Positive kernels for the spin-1 chain with Ising couplings 4/(r + 1)², short-range XX bonds, single-ion anisotropy and short-range Ising bonds

Each site n ∈ ℤ has a spin Sₙ of length 1 (ħ = 1), and

H = Σₙ Σᵣ J(r) SᶻₙSᶻₙ₊ᵣ + Σₙ [0.5 [SˣₙSˣₙ₊₁ + SʸₙSʸₙ₊₁ + (Sᶻₙ)²] − 1.5 SᶻₙSᶻₙ₊₁],

with J(r) = 4/(r + 1)² for every r ≥ 1. Bound the ground-state energy per site, e, with no cut-off on the range.

Bounds are rounded outwards (lower ones down, upper ones up), and each term of a lower bound is rounded down. Gaps and percentages come from the printed numbers.

For a block of ℓ adjacent spins with total spin T, let Q(ℓ) = (Tᶻ)² ≥ 0. Summed over positions, it holds each pair at distance r < ℓ with weight 2(ℓ − r), and each (Sᶻₙ)² with weight ℓ. Since J = 1, 4/9, 1/4, 4/25, 1/9, 4/49, … is convex, the numbers a(ℓ) = [J(ℓ − 1) − 2J(ℓ) + J(ℓ + 1)]/2 are positive: a(4) = 37/1800, a(5) ≈ 0.00971, a(6) ≈ 0.00517, a(7) ≈ 0.00301, …. Per site, the sum of a(ℓ)Q(ℓ) over ℓ ≥ 4 is ½G(0) (Sᶻₙ)² + Σᵣ G(r) SᶻₙSᶻₙ₊ᵣ, where G equals J for r ≥ 3 and continues inwards along a straight line, G(2) = 17/50, G(1) = 43/100 and G(0) = 13/25. G is called a positive kernel because this operator is nonnegative.

Taking that operator out of H leaves J − G = 57/100 at r = 1 and 47/450 at r = 2, the short-range terms, and the self-energy −(13/50) (Sᶻₙ)². This is the sum of the translates of

K = −(93/200) (Sᶻ₁Sᶻ₂ + Sᶻ₂Sᶻ₃) + (47/450) Sᶻ₁Sᶻ₃ + (1/4) (Sˣ₁Sˣ₂ + Sʸ₁Sʸ₂ + Sˣ₂Sˣ₃ + Sʸ₂Sʸ₃) + (2/25) [(Sᶻ₁)² + (Sᶻ₂)² + (Sᶻ₃)²],

and so at least K's lowest level per site. The sectors of K begin at −0.363 for total Sᶻ = 0 (7 states), −0.385 for ±1 (6), −0.474 for ±2 (3) and −527/900 ≈ −0.5856 for ±3 (1). So e ≥ −0.5856.

A matrix-product state of bond dimension 24, with blocks of over 49 spins bounded piecewise by Cauchy–Schwarz, gives e ≤ −0.333. It has ⟨Q(4)⟩ = 0.84, ⟨Q(5)⟩ = 0.82, ⟨Q(6)⟩ = 0.81, ⟨Q(7)⟩ = 0.82 and ⟨Q(12)⟩ = 0.91. Its Σ a(ℓ)⟨Q(ℓ)⟩ over 4 ≤ ℓ ≤ 49 is 0.038, which is 15% of the gap from −0.333 down to −0.5856.

Using only blocks with ℓ ≥ 6 gives G(0), …, G(4) ≈ 0.258503, 0.2290, 0.1995, 0.1701, 0.1406, so J − G ≈ 0.7710, 0.2449, 0.0799, 0.0194. Sharing each remaining term unevenly among its copies on five spins gives

K = −0.1 Sᶻ₁Sᶻ₂ − 0.26 Sᶻ₂Sᶻ₃ − 0.269 Sᶻ₃Sᶻ₄ − 0.1 Sᶻ₄Sᶻ₅ + 0.08 Sᶻ₁Sᶻ₃ + 0.0849 Sᶻ₂Sᶻ₄ + 0.08 Sᶻ₃Sᶻ₅ + 0.03995 Sᶻ₁Sᶻ₄ + 0.03995 Sᶻ₂Sᶻ₅ + 0.0194 Sᶻ₁Sᶻ₅ + 0.07 (Sˣ₁Sˣ₂ + Sʸ₁Sʸ₂) + 0.18 (Sˣ₂Sˣ₃ + Sʸ₂Sʸ₃) + 0.18 (Sˣ₃Sˣ₄ + Sʸ₃Sʸ₄) + 0.07 (Sˣ₄Sˣ₅ + Sʸ₄Sʸ₅) + 0.05 (Sᶻ₁)² + 0.08 (Sᶻ₂)² + 0.1107 (Sᶻ₃)² + 0.08 (Sᶻ₄)² + 0.05 (Sᶻ₅)².

The lowest sectors of K begin at −0.36901 for total Sᶻ = 0, −0.355 for ±1, −0.313 for ±2 and −0.244 for ±3. So e ≥ −0.3691 − 0.0002 (rounding of the couplings) = −0.3693.

Below, couplings that fit in a cluster are bounded by minimizing over density matrices with equal left and right marginals. The longer ones are each set to their least value, −J(r), or absorbed in a kernel that equals J at those distances. It is the straight line, or an optimized one that may hold any squares of weighted sums of 25 adjacent spins. A gap is the distance to −0.333 as a fraction of that bound's depth below the infinite-temperature energy of 1/3.

spins | ΣJ beyond the cluster | bond by bond | gap | straight line | gap | optimized | gap | its time
3 | 1.1 | −1.535 | 180% | −0.5856 | 38% | −0.374 | 6.2% | 0.09 s
4 | 0.89 | −1.286 | 143% | −0.371 | 5.7% | −0.363 | 4.5% | 0.2 s
5 | 0.73 | −1.117 | 118% | −0.369 | 5.4% | −0.363 | 4.5% | 0.5 s

Altogether −0.363 ≤ e ≤ −0.333. The lower bound comes from the table's optimized entry for five spins, by a separate certificate that is not printed. On five spins the optimized kernel leaves a gap of 0.030, 26 times smaller than the 0.784 from bounding far bonds one by one. The kernels there, and the uncertified means of SᶻₙSᶻₙ₊ᵣ, are:

r | J | straight-line G | optimized G | mean with the optimized G | in the trial state
0 | – | 0.26 | 0.30 | – | –
1 | 1.0 | 0.23 | 0.28 | −0.062 | −0.044
2 | 0.44 | 0.20 | 0.25 | −0.131 | −0.080
3 | 0.25 | 0.17 | 0.20 | −0.131 | −0.057
4 | 0.16 | 0.14 | 0.15 | −0.062 | −0.020